Hydrogen at the focus of a hard half spheroid

Let r₁ and r₂ be the distances from z = −3 and z = 3 on the axis. An electron is kept to r₁ + r₂ < 12 and z > 0, with ψ = 0 on the boundary and H = −½∇² − 1/r₂, in atomic units. Enclose E, the lowest level with L_z = 2, in the 3D continuum.

Bounds are rounded outwards (lower ones down, upper ones up), as are the least and greatest ratios before they are added. Gaps come from the printed numbers.

Removing the wall gives E ≥ −1/18. The ball of radius 3 about the nucleus fits inside, so a local-energy bound in it gives E ≤ 1.293. The ball of radius 6 contains the cavity, so a local-energy bound in it gives E ≥ 0.18034.

With ξ, η = (r₁ ± r₂)/6 and ψ = (x + iy)² f(ξ)g(η), 2r₁r₂(H − ε)ψ/ψ = α(ξ) + β(η), where
  αf = (1 − ξ²)f″ − 6ξf′ − (18εξ² + 6ξ)f,
  βg = (η² − 1)g″ + 6ηg′ + (18εη² − 6η)g.
For positive f and g that vanish at the wall, min α + min β ≥ 0 proves E ≥ ε, and max α + max β ≤ 0 proves E ≤ ε, since (H − ε)ψ/ψ then has one sign (Barta). Put ξ = 1 + t in f and η = 1 − t in g, with derivatives in t from now on. When a quotient's numerator and denominator are expanded in t^j(1 − t)^(n − j), it is a weighted mean of the ratios of their coefficients.

At ε = 0.46:
  αf = −(2t + t²)f″ − (6 + 6t)f′ − (14.28 + 22.56t + 8.28t²)f, and a finite α needs f″(1) = −4f′(1),
  f = (1 − t)(14 − 9t − 5t² + 5t³ − t⁴) = 14 − 23t + 4t² + 10t³ − 6t⁴ + t⁵,
  α = (−61.92 + 24.68t + 14.52t² + 19.92t³ − 7.12t⁴ − 18.84t⁵ + 8.28t⁶)/(14 − 9t − 5t² + 5t³ − t⁴),
  with ratios −61.92/14 ≈ −4.4229, −346.84/75 ≈ −4.6245, −790.88/160 ≈ −4.9430, −913.6/175 ≈ −5.2206, −542.24/104 ≈ −5.2138, −163.36/32 ≈ −5.1050, −20.48/4 ≈ −5.1200.
  βg = −(2t − t²)g″ − (6 − 6t)g′ + (2.28 − 10.56t + 8.28t²)g, and a finite β needs g″(1) = 0,
  g = (1 − t)(6 + 2t − 2t³ + t⁴) = 6 − 4t − 2t² − 2t³ + 3t⁴ − t⁵,
  β = (37.68 − 26.8t + 92.56t² − 116t³ + 73.4t⁴ − 27.12t⁵ + 8.28t⁶)/(6 + 2t − 2t³ + t⁴),
  with ratios 37.68/6 ≈ 6.2800, 199.28/38 ≈ 5.2442, 523.76/100 ≈ 5.2376, 739.84/138 ≈ 5.3612, 577.96/105 ≈ 5.5044, 234/42 ≈ 5.5714, 42/7 ≈ 6.0000.
Since −5.221 + 5.237 > 0, E ≥ 0.46.

At ε = 0.49:
  αf = −(2t + t²)f″ − (6 + 6t)f′ − (14.82 + 23.64t + 8.82t²)f,
  f = (1 − t)(13 − 6t − 8t² + 6t³ − t⁴) = 13 − 19t − 2t² + 14t³ − 7t⁴ + t⁵,
  α = (−78.66 + 41.6t + 13.74t² + 21.12t³ − 6.46t⁴ − 29.28t⁵ + 8.82t⁶)/(13 − 6t − 8t² + 6t³ − t⁴),
  with ratios −78.66/13 ≈ −6.051, −430.36/72 ≈ −5.977, −958.16/157 ≈ −6.103, −1081.12/174 ≈ −6.213, −624.56/104 ≈ −6.005, −187.84/32 ≈ −5.870, −29.12/4 ≈ −7.280.
  βg = −(2t − t²)g″ − (6 − 6t)g′ + (2.82 − 11.64t + 8.82t²)g,
  g = (1 − t)(10 + 5t − 2t² − 3t³ + 2t⁴) = 10 − 5t − 7t² − t³ + 5t⁴ − 2t⁵,
  β = (58.2 + 9.7t + 68.36t² − 161.08t³ + 122.92t⁴ − 49.74t⁵ + 17.64t⁶)/(10 + 5t − 2t² − 3t³ + 2t⁴),
  with ratios 58.2/10 ≈ 5.820, 358.9/65 ≈ 5.522, 989.86/173 ≈ 5.722, 1373.36/239 ≈ 5.746, 1019.84/181 ≈ 5.634, 384/72 ≈ 5.333, 66/12 ≈ 5.500.
Since −5.87 + 5.82 < 0, E ≤ 0.49.

Polynomials fitted to flatten α and β do better, and are checked exactly. Numerical solutions guide the fits and each ε. The ranges are taken at ε ≈ E, and gaps are relative to the rise 0.531 above the free level. Degree 2 gave no enclosure.
degree | range of α | range of β | lower | upper | relative gap | seconds
3 | 3.8 | 1.6 | 0.43 | 0.81 | 0.72 | 0.2
4 | 1.0 | 0.50 | 0.453 | 0.502 | 0.092 | 0.1
6 | 0.013 | 0.023 | 0.4753 | 0.4765 | 0.0023 | 0.1
8 | 1.1e-4 | 0.0014 | 0.475877 | 0.475926 | 9.2e-5 | 0.1
11 | 9.3e-9 | 1.5e-5 | 0.47590103 | 0.47590151 | 9.0e-7 | 0.2
15 | 3.2e-12 | 2.8e-8 | 0.47590126456 | 0.47590126545 | 1.7e-9 | 0.3
α and β approach the separation constants −5.552 and 5.552 (uncertified).

Varying the wall's ξ:
wall's ξ | lower | upper
1.7 | 0.856793 | 0.856794
2 | 0.475901 | 0.475902
2.4 | 0.245948 | 0.245949
2.8 | 0.134379 | 0.134380